Extending a lower bound as orbitals are added: 6 electrons in 5 orbitals of glyoxylic acid with its O5–H7 bond stretched to 2.00 Å

Glyoxylic acid (C₂H₂O₃, SMILES O=CC(=O)O, with its heavy atoms numbered from the left), with its O5–H7 bond stretched from 0.97 to 2.00 Å. Bond lengths in Å: C3–O4 1.20. We keep 6 electrons in 5 localized RHF/6-31G* orbitals, and freeze the other 32. Filled in the mean field: 1 = p(O5), 2 = π(C3–O4), 3 = σ(O5–H7). Empty: 4 = σ*(O5–H7), 5 = π*(C3–O4).

Let a_p and b_p remove an up and a down electron from orbital p, and E_pq = a_p†a_q + b_p†b_q. Then H = Σ h_pq E_pq + ½ Σ (pq|rs) (E_pq E_rs − δ_qr E_ps) is defined by these rounded integrals, with h_pq = h_qp and (pq|rs) = (qp|rs) = (rs|pq). Any others are set to zero. That can drop small repulsion integrals. With that and the rounding, this H is only a model of the active space. Energies are in millihartree.
h11 = −2845, h22 = −2178, h33 = −2609, h44 = −2000, h55 = −1939, h12 = −54, h15 = 179, h25 = −71, h34 = −544
(11|11) = 715, (11|22) = 274, (11|33) = 531, (11|44) = 394, (11|55) = 383, (22|22) = 611, (22|33) = 241, (22|44) = 208, (22|55) = 504, (33|33) = 556, (33|44) = 473, (33|55) = 307, (44|44) = 536, (44|55) = 247, (55|55) = 547
(12|12) = 8, (13|13) = 28, (14|14) = 13, (15|15) = 61, (25|25) = 136, (34|34) = 181, (35|35) = 4, (45|45) = 2
(11|15) = −118, (11|25) = 57, (11|34) = 194, (22|12) = −16, (22|15) = 61, (22|25) = −100, (22|34) = 32, (33|12) = −2, (33|15) = −81, (33|25) = 33, (33|34) = 109, (44|12) = −2, (44|15) = −54, (44|25) = 18, (44|34) = −37, (55|12) = 11, (55|15) = 46, (55|25) = 23, (55|34) = 73
(12|15) = 8, (12|25) = 30, (13|14) = 18, (13|35) = −9, (13|45) = −6, (14|35) = −6, (14|45) = −4, (15|25) = −2, (15|34) = −46, (25|34) = 20, (35|45) = 2

We have numbered the empty orbitals roughly in order of falling occupation, from a preliminary diagonalization of the whole active space. We begin with orbitals 1 to 4, dropping every term of H that has another, and then bring back orbital 5. H, E₀, the operators and the sums over orbitals always refer to the orbitals kept so far.

E₀ is the lowest energy of this finite-basis H for 6 electrons with total spin 0. ⟨H⟩ is linear in the moments γ_pq = ⟨E_pq⟩ and Γ(pq|rs) = ⟨E_pq E_rs⟩ − δ_qr γ_ps, the spin-free one- and two-electron reduced density matrices (RDMs). As H is real, we can take the state to be real, with γ_pq = γ_qp and Γ(pq|rs) = Γ(rs|pq) = Γ(qp|sr). Minimizing ⟨H⟩ over all values of the moments that meet a chosen set of necessary conditions is a semidefinite program, and gives a lower bound (the variational 2-RDM method, or bootstrap).

Our operators are the excitations E_pq, the triplet excitations M_pq = √6 b_p†a_q, the singlet pairs S_pq = b_q a_p + b_p a_q, the triplet pairs T_pq = √6 a_q a_p, the hole pairs S† and T†, and c_p = √2 a_p and c†. The square roots only clear fractions. Averaging a state over all directions of its spin leaves γ and Γ unchanged, so we always do so, for trial states too. Then γ and Γ determine the averages of our operators' products. Normal ordering gives
⟨E_pq†E_rs⟩ = δ_pr γ_qs + Γ(qp|rs)
⟨M_pq†M_rs⟩ = 3δ_pr γ_qs − Γ(qp|rs) − 2Γ(qs|rp)
⟨S_pq†S_rs⟩ = Γ(pr|qs) + Γ(ps|qr)

The N-representability conditions that we impose are:
- Sum rules, two for the number of electrons and one for the total spin: Σ γ_pp = 6, Σ_r Γ(pq|rr) = 5γ_pq and Σ_r Γ(pr|rq) = −γ_pq.
- Box bounds: 0 ≤ γ_pp ≤ 2, 0 ≤ Γ(pp|qq) ≤ 4, and any other γ is within ±1 and Γ within ±2.
- ⟨A†A⟩ ≥ 0 for each single operator A above.
- The square O†O has ⟨O†O⟩ ≥ 0 for every real combination O of the operators in a chosen basis, so that their moment matrix ⟨A†B⟩ is positive semidefinite. It has a block for each type of operator, and the constant 1 counts as type E. Complete blocks give the P (S, T), Q (S†, T†) and G (E, M) conditions. With only two holes, as at the start, Q alone would already be exact.

This H is small enough to diagonalize, so we do that first. To make a trial state, we take the main kets of the exact lowest state, and optimize and round their amplitudes. This trial state, which we don't normalize, gives an upper bound. In its kets, pq creates the singlet pair a_p†b_q† + a_q†b_p†, and pp creates a_p†b_p†.
ψ = 20|11 22 33⟩ − 7|11 22 44⟩ − 2|11 22 34⟩
Its energy is U ≈ −9333.116, and its correlation energy, counted from its first ket, is 63. The orbitals hold 2.00, 2.00, 1.77 and 0.23 electrons. By the gap we mean U minus the lower bound, and by a gain or loss a rise or fall of the lower bound. We also solve with complete blocks beforehand, and use that bound and E₀ to judge our progress and decide when to stop.

We start with these operators in the basis:
Complete blocks: S†, T†
The bound is then −9333.314.

At each step we look for single operators or small groups that would rule out the current minimizer, and shortlist them, mainly by cheap estimates that use ψ. We try each candidate by solving again, and keep the one that raises the bound most per operator. Those that we show or work through are picked afterwards: the winner, and a sample that favours large gains and violations. Choices are made before rounding, and ties or very near ties are broken arbitrarily. Gains, losses and computed bounds follow from the rounded gaps, so a very small gain or loss shows as zero. Moments, matrix entries, weights and other diagnostics are each rounded from unrounded values, so they can disagree in the last digits, or show as zero when small. Numbers are computed in floating point unless they are called proved. Proved bounds are rounded outwards, and the windows between them come from the printed numbers, as do percentages. By the minimizer we mean the optimal moments, taken near their analytic centre if they aren't unique.

We add nothing here, and accept this gap against the 0.198 that complete blocks would leave. We try removing each operator in turn, and drop T12†, T13†, T14† and T34†, which add little. The gap is then 0.198.

The sum-of-squares certificate for the conditions that we chose, rounded to rational numbers and verified in exact arithmetic, proves E₀ ≥ −9333.314.

With the trial state, we have proved −9333.314 ≤ E₀ ≤ −9333.115, a window of 0.199, or 0.32% of ψ's correlation energy. Our earlier diagonalization gave E₀ ≈ −9333.314, so the lower bound is off by 0.000 and the upper by 0.199.

Now bring back orbital 5, π*(C3–O4). That can lower E₀, so the last lower bound need not hold.

As before, we first diagonalize H, solve with complete blocks, and make a trial state:
ψ = 100|11 22 33⟩ − 34|11 22 44⟩ − 14|11 33 55⟩ − 11|11 22 34⟩ + 5|11 44 55⟩ + 4|11 25 33⟩ − 4|22 33 55⟩ + 3|11 34 55⟩ + 3|15 22 34⟩ − 2|11 25 34⟩ − 2|11 25 44⟩ + 2|15 22 44⟩ − |13 22 45⟩ + |22 44 55⟩
Its energy is U ≈ −9360.964, and its correlation energy, counted from its first ket, is 91. The orbitals hold 1.99, 1.95, 1.77, 0.23 and 0.05 electrons, each rounded separately.

With the basis that we have, the bound is −13524.

The dual solution is a certificate: it writes ⟨H⟩ as the bound plus nonnegative terms, such as weighted squares. A term's slack is its value in ψ, so the slacks add up to the gap and show where the bound, or ψ, falls short. In a tight certificate, an operator's square can therefore have a large weight only if the operator nearly annihilates ψ. A certificate's split into squares isn't unique, so squares that we quote in different places can come from different splits.

No operator in the basis acts on the new orbital yet. So for as long as box bounds account for over 30% of the gap, we try whole classes of operators that do, and keep the class that gains most per operator if it closes at least a fifth of the gap. The gap is 4163.
Terms with most slack, taking at most one from each block: 236(2 − Γ(22|25)) has 451; 195(2 + Γ(35|54)) has 390; 195(2 + Γ(15|22)) has 381.
The off-diagonal moments that lower the minimizer's energy most, relative to ψ, are γ34 = 0.66 (−0.13 in ψ; coefficient −1088 in ⟨H⟩, counting every term with this moment), Γ(11|15) = 2 (−0.02 in ψ; coefficient −236 in ⟨H⟩) and Γ(11|34) = −1.34 (−0.26 in ψ; coefficient 388 in ⟨H⟩).
add | gain
E15, E25, E35, E45 | 211
E15, E25, E35, E45, E51, E52, E53, E54, E55 | 872
E51, E52, E53, E54 | 23
M15, M25, M35, M45 | 75
M15, M25, M35, M45, M51, M52, M53, M54, M55 | 929
M51, M52, M53, M54 | 62
S15, S25, S35, S45, S55 | 378
S15†, S25†, S35†, S45†, S55† | 2444
T15, T25, T35, T45 | 204
T15†, T25†, T35†, T45† | 71
We keep S15†, S25†, S35†, S45† and S55†.

The gap is 1719.
Slack in each block or other part of the certificate, leaving out any that rounds to zero: box bounds 1498, single operators 42, S† 173, T† 6.
Off the diagonal, the energy is lowered most by Γ(11|34) = −1.92 (−0.26 in ψ; coefficient 388 in ⟨H⟩), γ34 = 0.34 (−0.13 in ψ; coefficient −1088 in ⟨H⟩) and Γ(15|33) = 2 (−0.01 in ψ; coefficient −162 in ⟨H⟩).
add | gain
E15, E25, E35, E45 | 333
E15, E25, E35, E45, E51, E52, E53, E54, E55 | 354
E51, E52, E53, E54 | 87
M15, M25, M35, M45 | 158
M15, M25, M35, M45, M51, M52, M53, M54, M55 | 196
M51, M52, M53, M54 | 0
S15, S25, S35, S45, S55 | 35
T15, T25, T35, T45 | 325
T15†, T25†, T35†, T45† | 362
We keep T15†, T25†, T35† and T45†.

We try the classes once more, but the one that gains most per operator would close less than a fifth of the gap, so we leave it out.

In tables, O combines the new operators, and perhaps some already in the basis, so that its square has a negative average at the minimizer.

Step 1. The gap is 1357. We try 22 candidates, and show 7.
Terms with most slack: 134(2 + Γ(35|54)) has 269; 133(2 − Γ(12|25)) has 263; the square of S55† + 0.82 S15† + 0.47 S22† + 0.32 S25† + … with weight 46 has 151.
add | O | ⟨O†O⟩ | in ψ | gain
E13, E14 | E13 − E14 | −4.0 | 0.01 | 155
E15, E43 | E15 − 0.8 E43 | −2.5 | 1.0 | 140
E31, E35, E45 | E31 + E35 + E45 | −9.1 | 0.33 | 448
M31, M35, M45 | M45 + 0.9 M35 + 0.8 M31 | −6.5 | 0.63 | 321
T12† | T12† − T25† | −8.8 | 0 | 361
T13† | T13† + 0.8 T45† | −5.3 | 3.1 | 236
T13†, T14† | T13† + T14† | −10 | <0.1 | 1010
We keep T13† and T14†. Since T14† puts an electron into the nearly full p(O5), it nearly annihilates ψ, and its square averages to only 0.016 there. The new certificate has T14† in the square of T14† + 0.58 T13† + 0.42 T45† + 0.21 T35† + …, with weight 97, and its cross terms with T14† supply −338 of the coefficient −1088 of γ34 in ⟨H⟩.

Step 2. The gap is 347. We try 22 candidates.
Slack by part: box bounds 5, single operators 8, S† 203, T† 131.
Terms with most slack: the square of T14† + 0.53 T45† + 0.52 T13† + 0.39 T24† + … with weight 77 has 114; the square of S15† + 0.49 S55† + 0.23 S22† + 0.15 S11† + … with weight 129 has 104.
As a check, we then solve for each operator not yet in block T†, with these gains: T12† → 166; T34† → 0.
The best of these is also the best of our candidates. We keep T12†, which puts a triplet pair into p(O5) and π(C3–O4). Since T12† puts an electron into the nearly full p(O5), it nearly annihilates ψ, and its square averages to about 0 there. The new certificate has T12† in the square of T12† − 0.77 T25† + 0.33 T15†, with weight 41, and its cross terms with T12† supply 63 of the coefficient 122 of Γ(15|22) in ⟨H⟩.

Step 3. The gap is 181.1. We try 22 candidates, and show 5.
Slack by part: box bounds 1, single operators 10, S† 127, T† 43.
Gains from some candidates: E34, E44 and E55 → 14.2; M12 and M15 → 2.9; M15 and M25 → 3.9; M35 and M45 → 15.3; M45 and M54 → 1.2.
A larger group can help where its members can't. So when progress is slow, we may also add many of a block's operators at once, and repeatedly drop those that the certificate needs least. Of the groups along the way that are small enough for one step (never over 14) and keep over 15% of the gain that the pruning starts with, we take the one that gains most per operator. Blocks that are hardly violated or lack fewer than four operators are left out. A dash means that the operators added gain too little to be worth pruning, or that pruning left no such group.
block | lowest eigenvalue if complete | missing operators | gain from all | group left by pruning | its gain | per operator
E | −1.1 | 26 | 170.1 | E15, E22, E25, E33, E34, E43, E44, E55 | 138.5 | 17.3
M | −3.0 | 25 | 91.3 | M12, M15, M25, M31, M35, M41, M45, M55 | 71.6 | 9.0
S | −2.1 | 15 | 99.0 | S15, S25, S34, S44, S55 | 60.7 | 12.1
We keep E15, E22, E25, E33, E34, E43, E44 and E55.

If a square averages to −v at the minimizer, forcing it up to zero should raise the bound by about kv²/2, where k is its stiffness. A new operator often gains more than that, since it allows other squares too. One extra solve gives the stiffness of every square: 1/k = gᵀ(∇²Φ)⁻¹g, where g is the gradient of that average with respect to the independent moments, and Φ = −μ Σ log det is the interior-point solver's barrier, summed over the blocks and scalar inequalities, at the central path's point with μ = gap/200. These estimates can be a poor guide, so we leave them out at steps where box bounds account for much of the gap.

Step 4. The gap is 42.6. We try 22 candidates, and show 9.
Terms with most slack: the square of E34 + 0.46 E43 − 0.45 E15 − 0.41 E44 + … with weight 142 has 14; the square of S22† + 0.57 S11† + 0.36 S55† − 0.22 S12† + … with weight 82 has 13.
(a) The minimizer has Γ(12|55) = 0.084 (0.00 in ψ; coefficient 22 in ⟨H⟩), Γ(25|52) = −0.09 (0.00 in ψ; coefficient 136 in ⟨H⟩), Γ(15|52) = 0.029 (−0.01 in ψ; coefficient −4 in ⟨H⟩), Γ(11|55) = 0.09, Γ(15|51) = 0.04 and Γ(22|55) = 0.10. For O = S25 − 0.6 S15,
⟨O†O⟩ = [Γ(22|55) + Γ(25|52)] + 0.36[Γ(11|55) + Γ(15|51)] − 1.2[Γ(12|55) + Γ(15|52)] = 0.010 + 0.047 − 0.136 = −0.079, against 0.041 in ψ.
Adding S15 and S25 would give the enlarged matrix the lowest eigenvalue −0.059, whose eigenvector's square has stiffness 350, which suggests a gain of 0.6. They gain 0.6.
(b) The minimizer has Γ(25|25) = −0.47 (−0.28 in ψ; coefficient 136 in ⟨H⟩), Γ(25|33) = 0.31 (0.12 in ψ; coefficient 66 in ⟨H⟩), γ22 = 1.82, γ33 = 1.80, γ55 = 0.15 and Γ(33|33) = 1.76. For O = E25 + 0.3 E52 − 0.1 E33,
⟨O†O⟩ = [γ55 + Γ(25|52)] + 0.09[γ22 + Γ(25|52)] + 0.01[γ33 + Γ(33|33)] + 0.6Γ(25|25) − 0.26Γ(25|33) = 0.060 + 0.156 + 0.036 − 0.282 − 0.081 = −0.111, against 0.062 in ψ.
Adding E52 would give eigenvalue −0.14 and stiffness 1200, so we expect 12. It gains 13.1.
(c) The minimizer has Γ(45|45) = −1.00 (0.00 in ψ; coefficient 2 in ⟨H⟩). For A = M45 and B = M54,
⟨A†A⟩ = 3γ55 − 2Γ(44|55) − Γ(45|54) = 0
⟨A†B⟩ = −3Γ(45|45) = 2.99, ⟨B†B⟩ = 3γ44 − 2Γ(44|55) − Γ(45|54) = 1.13
So O = A − 0.8B has ⟨O†O⟩ = −4.1, against 0.55 in ψ.
Adding M45 and M54 would give eigenvalue −2.5 and stiffness 0.086, so we expect 0.3. They gain 0.2. The new minimizer satisfies this square mainly by moving Γ(45|45) from −1.00 to 0.00.
Gains from other candidates: E11, E51 and E52 → 29.9; E11 and E52 → 21.8; E14 and E45 → 0.2; M14 and M45 → 0.5; M31 and M45 → 0.2; M32 and M45 → 0.4.
We keep E52, which moves an electron from π(C3–O4) to π*(C3–O4). To see why E25 and E52 go together, note that E25|11 33 55⟩ = E52|11 22 33⟩. These kets have amplitudes −14 and 100 in ψ, so they cancel in E25 + 0.14 E52. Its square averages to 0.011 in ψ, against 0.050 for E25 alone. The new certificate has E52 in the square of E25 + 0.39 E34 − 0.23 E44 + 0.21 E52 + …, with weight 129, and its cross terms with E52 supply 55 of the coefficient 136 of Γ(25|25) in ⟨H⟩.

Step 5. The gap is 29.51. We try 22 candidates, and show 12.
Slack by part: single operators 1.7, E 18.3, S† 6.9, T† 2.6.
Terms with most slack: the square of E34 − 0.47 E15 + 0.43 E43 − 0.35 E44 + … with weight 162 has 12; the square of S11† + 0.67 S22† − 0.35 S25† − 0.28 S15† + … with weight 78 has 5.
(a) The minimizer has Γ(34|43) = −0.28 (0.03 in ψ; coefficient 181 in ⟨H⟩). For A = E34, B = E43, C = E44 and D = E51,
⟨A†A⟩ = γ44 + Γ(34|43) = 0.207
⟨A†B⟩ = Γ(34|34) = −0.438, ⟨B†B⟩ = γ33 + Γ(34|43) = 1.53
⟨A†C⟩ = Γ(34|44) = 0.141, ⟨B†C⟩ = γ34 + Γ(34|44) = 0.165, ⟨C†C⟩ = γ44 + Γ(44|44) = 0.66
⟨A†D⟩ = Γ(15|34) = 0.307, ⟨B†D⟩ = Γ(15|43) = −0.086, ⟨C†D⟩ = Γ(15|44) = 0.015, ⟨D†D⟩ = γ11 + Γ(15|51) = 1.74
So O = A + 0.3B − 0.3C − 0.2D has ⟨O†O⟩ = −0.014, against 0.11 in ψ.
Adding E51 would give eigenvalue −0.075 and stiffness 2300, so we expect 6.5. It gains 9.65.
(b) The minimizer has Γ(45|45) = −1.27 (0.00 in ψ; coefficient 2 in ⟨H⟩), γ44 = 0.49, γ55 = 0.15 and Γ(45|54) = −0.08. For O = E45 + 0.9 E54,
⟨O†O⟩ = [γ55 + Γ(45|54)] + 0.81[γ44 + Γ(45|54)] + 1.8Γ(45|45) = 0.07 + 0.33 − 2.29 = −1.89, against 0.23 in ψ.
Adding E45 and E54 would give eigenvalue −1.0 and stiffness 0.56, so we expect 0.28. They gain 0.21, though neither helps alone. The new minimizer satisfies this square mainly by moving Γ(45|45) from −1.27 to −0.17.
Gains from other candidates: the constant → 8.68; E11 → 8.68; M14 and M45 → 0.30; M31 and M45 → 0.21; M33, M34 and M43 → 0.01; M41 and M45 → 0.49; M42 and M45 → 0.27; M45 and M54 → 0.25; S15 and S44 → 0.15; S44 and S55 → 0.22.
We keep E51, which moves an electron from p(O5) to π*(C3–O4).

Step 6. The gap is 19.86. We try 22 candidates, and show 7.
Slack by part: single operators 2.1, E 11.6, S† 4.0, T† 2.2.
add | lowest eigenvector of the enlarged matrix | eigenvalue −v | eigenvector's square in ψ | k | kv²/2 | gain
1 | 0.5 E25 + 0.4 E34 − 0.3 E44 + 0.6 + … | −0.036 | 0.0093 | 13000 | 8.4 | 7.20
E11 | 0.5 E25 + 0.5 E11 + 0.5 E34 − 0.3 E22 + … | −0.15 | 0.026 | 400 | 4.5 | 7.20
E21 | 0.7 E21 − 0.6 E25 − 0.3 E34 + 0.2 E15 + … | −0.052 | 0.024 | 1200 | 1.6 | 2.47
E45, E54 | 0.8 E45 + 0.7 E54 | −1.1 | 0.12 | 1.1 | 0.67 | 0.38
M45, M53 | M45 − 0.09 M53 | −0.041 | 0.17 | 150 | 0.13 | 0.24
M45, M54 | 0.8 M45 − 0.7 M54 | −3.5 | 0.36 | 0.13 | 0.80 | 0.46
S44, S55 | 0.7 S55 + 0.7 S44 | −2.4 | 0.24 | 0.29 | 0.84 | 0.40
We keep the constant.

With 23 operators added, the gap is 12.66. We stop here to keep the program small. We try removing each operator in turn, and drop T12†, which adds little. The gap is then 12.67.

The sum-of-squares certificate for the conditions that we chose, rounded to rational numbers and verified in exact arithmetic, proves E₀ ≥ −9373.64. These are some of its main squares:
weight | operator | slack
182 | E25 − 0.25 E22 + 0.17 E52 + 0.53 + … | 0.9
165 | E34 − 0.69 E44 + 0.35 E43 + 1.26 + … | 2.5
117 | S22† − 0.4 S25† + 0.16 S55† + 0.13 S15† + … | 0.5
117 | E55 + 0.79 E15 + 0.75 E22 − 0.9 + … | 2.5
56 | S33† + 0.74 S34† + 0.28 S44† − 0.04 S15† + … | 0.1
Note that E34|11 22 44⟩ = E43|11 22 33⟩. These kets have amplitudes −34 and 100 in ψ, so they cancel in E34 + 0.34 E43. Its square averages to 0.063 in ψ, against 0.26 for E34 alone.

With the trial state, we have proved −9373.64 ≤ E₀ ≤ −9360.96, a window of 12.68, or 14% of ψ's correlation energy. Our earlier diagonalization gave E₀ ≈ −9361.53, so the lower bound is off by 12.11 and the upper by 0.57.

Here is a summary, with the gaps that complete blocks would leave, alone and with the T1 and T2 conditions (⟨O†O + OO†⟩ ≥ 0 for every cubic O):
orbitals | operators kept | gap | with P, Q and G | with T1 and T2 too
4 | 12 | 0.198 | 0.198 | 0.198
5 | 34 | 12.67 | 4.59 | 0.614